The quantum defect of the 1s ns series around a charge 6 with an inner particle of mass 3 and charge −1

In atomic units and in the continuum, with a fixed centre, H = p₁²/6 + p₂²/2 − 6/r₁ − 6/r₂ + 1/r₁₂. Write its levels with L = 0 and even parity as −54 + εₙ, for n = 1, 2, …, and bound εₙ.

Final and intermediate bounds are rounded outwards (lower ones down, upper ones up), with their coefficients rounded in the safe direction. Gaps come from the printed bounds.

1. Projection. Let P put particle 1 in e^(−18r), at −54. States orthogonal to P lie above −27/2 − 18 = −63/2 even without repulsion. As ⟨r₁²⟩ = 1/108 ≤ 0.0963², Pr₁₂P ≤ √(r² + 0.0963²)P, with r = r₂. By Cauchy–Schwarz 1/r₁₂ ≥ P(Pr₁₂P)⁻¹P, so the εₙ lie above the s levels of V = −6/r + 1/√(r² + 0.0963²).

2. Tangents. With y = r/0.0963, the repulsion is 0.0963f(y)/r², where f = y²/√(1 + y²). Its slope y(y² + 2)/(1 + y²)^(3/2) rises until y = √2 and then stays above 1, so f lies above its tangents of slope at most 1, whose coefficients are rounded down here. Each gives a Coulomb potential with a 1/r² term, which is solved by lowering ℓ and n by some δ. The rows include the best of six tangents tried.
At y = 8/15, the line 0.836y − 0.196 gives V ≥ −5.164/r − 0.0189/r², δ = 0.5 − √(0.5² − 0.0378) ≤ 0.0394 and ε₁ ≥ −5.164²/(2·0.9606²) ≥ −14.45.
At y = 3/4, the line 0.984y − 0.288 gives V ≥ −5.016/r − 0.0278/r², δ = 0.5 − √(0.5² − 0.0556) ≤ 0.0591 and ε₁ ≥ −5.016²/(2·0.9409²) ≥ −14.22.
At y² = (√5 − 1)/2, the line y − 0.301 gives V ≥ −5/r − 0.0290/r², δ = 0.5 − √(0.5² − 0.058) ≤ 0.0619 and ε₁ ≥ −5²/(2·0.9381²) ≥ −14.21.

3. Trial states. The cloud of e^(−18r) has the potential 1/r − (18 + 1/r)e^(−36r) < 1/r. So outer orbitals of charge 5 give εₙ ≤ −25/(2n²), by min–max. For e^(−5r) the exponential term takes off a further (5/23)³·(18 + 23) ≥ 0.42, so ε₁ ≤ −25/2 − 0.42 = −12.92.

Result: −14.21 ≤ ε₁ ≤ −12.92. Relative to the fully screened binding energy, 25/2, the gaps are 12.2% (slope 0.836), 10.4% (slope 0.984) and 10.3% (slope 1). Higher up, with the best of these lines each time:
−3.33 ≤ −5²/(2·1.9381²) ≤ ε₂ ≤ −25/8 ≤ −3.12
−1.449 ≤ −5²/(2·2.9381²) ≤ ε₃ ≤ −25/18 ≤ −1.388
−0.513 ≤ −5²/(2·4.9381²) ≤ ε₅ ≤ −1/2 = −0.5
−0.03145 ≤ −5²/(2·19.9381²) ≤ ε₂₀ ≤ −1/32 = −0.03125
Every member's quantum defect lies between 0 and 0.0619.